Lattice gas on a chain with the infinite-range repulsion 256(3/4)ʳ, altered at short range

Each site of an infinite chain holds at most one classical particle, and every pair at distance r costs V(r) = 256(3/4)ʳ, except that V(4) = 61. Bound the least energy per site, E₀, over all configurations of density θ = 3/8, 1/2, 2/3 or 3/4.

Bounds, including those on the terms of a sum, are rounded outwards (lower ones down, upper ones up). Gaps come from the printed bounds.

Number the particles along the chain. The distance from one to its k-th successor is an integer with mean k/θ. If a potential U is convex, Jensen's inequality says that it costs least when that distance takes only the two nearest integers. Summing over k gives Hubbard's lower bound.

Here V = 192, 144, 108, 61, 243/4, 729/16, … is not convex, as its second difference is −11 at r = 3 and −239/16 at r = 5. The greatest convex U below V differs from it in U(3) = 205/2, U(5) = 9995/192 and U(6) = 4139/96.

Another bound treats distances below R exactly, by a linear program over the frequencies of R-site windows. The positive tail can be dropped, or kept as a convex potential by extending it linearly inwards. For R = 5 the extension is 243/2, 1701/16, 729/8 and 1215/16 at r = 1, 2, 3 and 4, which leaves 141/2, 603/16, 135/8 and −239/16 for the windows. Hubbard's bound on the convex part is then added to theirs.

At θ = 3/8, k = 1 to 3 cost at least (U(2) + 2U(3))/3 ≥ 116.3333, (2U(5) + U(6))/3 ≥ 49.0763 and U(8) ≥ 25.6289 per particle. Each further 3 in k adds 8 to the distances, and all those terms add at least 22.3965. The sum, times θ, gives E₀ ≥ 80.038. The most even pattern, 10100100 repeated, has E ≤ 83.893. Repeating 10101000 does better, with E ≤ 80.846. So Hubbard's bound leaves a gap of 1.0% of that energy. The table gives the lower bounds from windows, with their gaps.

R | tail dropped | tail kept
5 | 43.500 (46%) | 78.782 (2.6%)
6 | 51.250 (37%) | 79.732 (1.4%)
8 | 62.640 (23%) | 80.650 (0.24%)
10 | 71.589 (11%) | 80.650 (0.24%)

So 80.650 ≤ E₀ ≤ 80.846.

At θ = 1/2, k = 1 costs at least U(2) = 144 per particle. Each further step in k adds 2 to the distances, and all those terms add at least 162.69. The sum, times θ, gives E₀ ≥ 153.34. The most even pattern, 10 repeated, has E ≤ 154.58. No period of up to 18 sites does better. So Hubbard's bound leaves a gap of 0.80%.

R | tail dropped | tail kept
5 | 98.16 (36%) | 154.57 (0.0065%)
6 | 102.50 (34%) | 154.57 (0.0065%)
8 | 125.28 (19%) | 154.57 (0.0065%)
10 | 138.09 (11%) | 154.57 (0.0065%)

So 154.57 ≤ E₀ ≤ 154.58, which meet to within rounding.

At θ = 2/3, k = 1 to 2 cost at least (U(1) + U(2))/2 = 168 and U(3) = 102.5 per particle. Each further 2 in k adds 3 to the distances, and all those terms add at least 184.61. The sum, times θ, gives E₀ ≥ 303.40. The most even pattern, 110 repeated, has E ≤ 311.61. Repeating 111011101010 does better, with E ≤ 309.77. So Hubbard's bound leaves a gap of 2.1%.

R | tail dropped | tail kept
5 | 200.33 (35%) | 307.28 (0.80%)
6 | 222.75 (28%) | 308.54 (0.40%)
8 | 262.00 (15%) | 309.39 (0.12%)
10 | 283.12 (8.6%) | 309.66 (0.036%)

So 309.66 ≤ E₀ ≤ 309.77.

At θ = 3/4, k = 1 to 3 cost at least (2U(1) + U(2))/3 = 176, (U(2) + 2U(3))/3 ≥ 116.33 and U(4) = 61 per particle. Each further 3 in k adds 4 to the distances, and all those terms add at least 167.07. The sum, times θ, gives E₀ ≥ 390.30. The most even pattern, 1110 repeated, has E ≤ 398.63. No period of up to 18 sites does better. So Hubbard's bound leaves a gap of 2.1%.

R | tail dropped | tail kept
5 | 264.50 (34%) | 398.62 (0.0025%)
6 | 298.12 (25%) | 398.62 (0.0025%)
8 | 337.99 (15%) | 398.62 (0.0025%)
10 | 366.82 (8.0%) | 398.62 (0.0025%)

So 398.62 ≤ E₀ ≤ 398.63, which meet to within rounding.

The linear programs took 0.7 s.